Making a bootstrap see the offset charge of two capacitively coupled Josephson junctions

Superconducting islands 1 and 2 and the ground, 0, are joined by the junctions 1–0 and 1–2 (area 0.5). A junction of the default area, 1, has capacitance C and Josephson energy 0.5, in units of e²/2C. A further capacitance 0.5C joins each of 1–0 and 2–0. H = 4(n − g)ᵀc⁻¹(n − g) + V, where c is the capacitance matrix in units of C, nⱼ = −i ∂/∂φⱼ counts Cooper pairs, with no cut-off, the offset charges are g = (0.5, 0.25), and
  V = −0.5 cos φ₁ − 0.25 cos(φ₁ − φ₂).
Bound the ground energy E₀.

Bounds, including those on the charging energy, ε and the shift, are rounded outwards (lower ones down, upper ones up). Gaps and percentages come from the printed numbers.

Here c = [2, −0.5; −0.5, 1], so the charging energy at g = 0 is (16n₁² + 16n₁n₂ + 32n₂²)/7. With the offsets it is (16n₁² + 16n₁n₂ + 32n₂² − 20n₁ − 24n₂ + 8)/7. With uⱼ = exp(iφⱼ), n − g has the same commutators as n, so squares alone can't prove more than the ground energy at g = 0. But charges are integers, which makes each of these products P nonnegative:
  n₁(n₁ − 1), n₂(n₂ − 1), (n₁ + n₂)(n₁ + n₂ − 1), (n₁ − n₂)(n₁ − n₂ − 1)

Subtracting
  0.9n₁(n₁ − 1) + 1.7n₂(n₂ − 1) + 0.4(n₁ + n₂)(n₁ + n₂ − 1)
leaves the charging energy (69n₁² + 104n₁n₂ + 173n₂² − 109n₁ − 93n₂ + 80)/70, which is at least 0.5247 for all real n. Its offset can only raise the energy, so E₀ ≥ 0.5247 + min ε, where ε is the local energy of any exp F under (69n₁² + 104n₁n₂ + 173n₂²)/70 + V. Take
  F = 0.35 cos φ₁ + 0.12 cos(φ₁ − φ₂)
  ∂₁F = −0.35 sin φ₁ − 0.12 sin(φ₁ − φ₂)
  ∂₂F = 0.12 sin(φ₁ − φ₂)
  ε = (−104397 − 217000 cos φ₁ − 14280 cos φ₂ + 84525 cos 2φ₁ − 18800 cos(φ₁ − φ₂) + 14280 cos(2φ₁ − φ₂) + 19872 cos(2φ₁ − 2φ₂))/1400000
A sum of squares proves ε ≥ −0.22, so E₀ ≥ 0.3047. On the charge states (0, 0), (0, 1), (1, 0), (2, −1), (2, 0),
  H = [8/7, 0, −0.25, 0, 0; 0, 16/7, −0.125, 0, 0; −0.25, −0.125, 4/7, −0.125, −0.25; 0, 0, −0.125, 8, 0; 0, 0, −0.25, 0, 32/7],
and the vector (0.36, 0.07, 1, 0.02, 0.06) gives E₀ ≤ 0.4549.

Level L imposes ⟨O†O⟩ ≥ 0 on products of up to L of V's exponentials, or up to L − 1 and one charge, and ⟨O†PO⟩ ≥ 0 on products of up to L − 1. The duals are checked exactly. The gap is the distance to the best upper bound, relative to the shift E₀(g) − E₀(0) ≈ 0.513.

L | free moments | lower bound without P | with P | gap | seconds
1 | 15 | −0.12 | 0.33 | 0.24 | 0.03
2 | 67 | −0.0610 | 0.4508 | 0.0028 | 0.1
3 | 167 | −0.0604503 | 0.4522200 | 1.1×10⁻⁵ | 2
4 | 315 | −0.06044601 | 0.45222540 | 1.2×10⁻⁷ | 22

A trial state with all |nⱼ| ≤ 15 gives E₀ ≤ 0.45222546. At g = 0, the last bound without P and a similar trial state put E₀(0) in [−0.06044601, −0.06044597], so the shift lies in [0.51267137, 0.51267147]. At level 2 the heaviest term with P is about 2.0 O†PO, with P = n₂(n₂ − 1) and O ≈ 1 + 0.1u₁ − 0.1u₁⁻¹, rounded to tenths and without any smaller terms.

kept at level 2 (selected cases) | lower bound | part of the full gain
no P | −0.0610 | 0%
only ⟨P⟩ ≥ 0 | 0.3979 | 89.7%
only single islands' P | 0.4485 | 99.6%
only P = n₁(n₁ − 1) | 0.2744 | 65.5%
only P = n₂(n₂ − 1) | 0.1873 | 48.5%
only P = (n₁ + n₂)(n₁ + n₂ − 1) | 0.0513 | 21.9%
everything | 0.4508 | 100%

The last optimum without P has ⟨n⟩ = g, and its least ⟨P⟩ is ⟨n₁(n₁ − 1)⟩ = −0.23, which no integer charge allows.

As the first offset varies, with the products P shifted to follow it:

g₁ | E₀, from level 2 and a trial state
0 | [0.21984, 0.22070]
0.2 | [0.3943, 0.3962]
0.4 | [0.54273, 0.54321]
0.6 | [0.3368, 0.3384]
0.8 | [0.19853, 0.19926]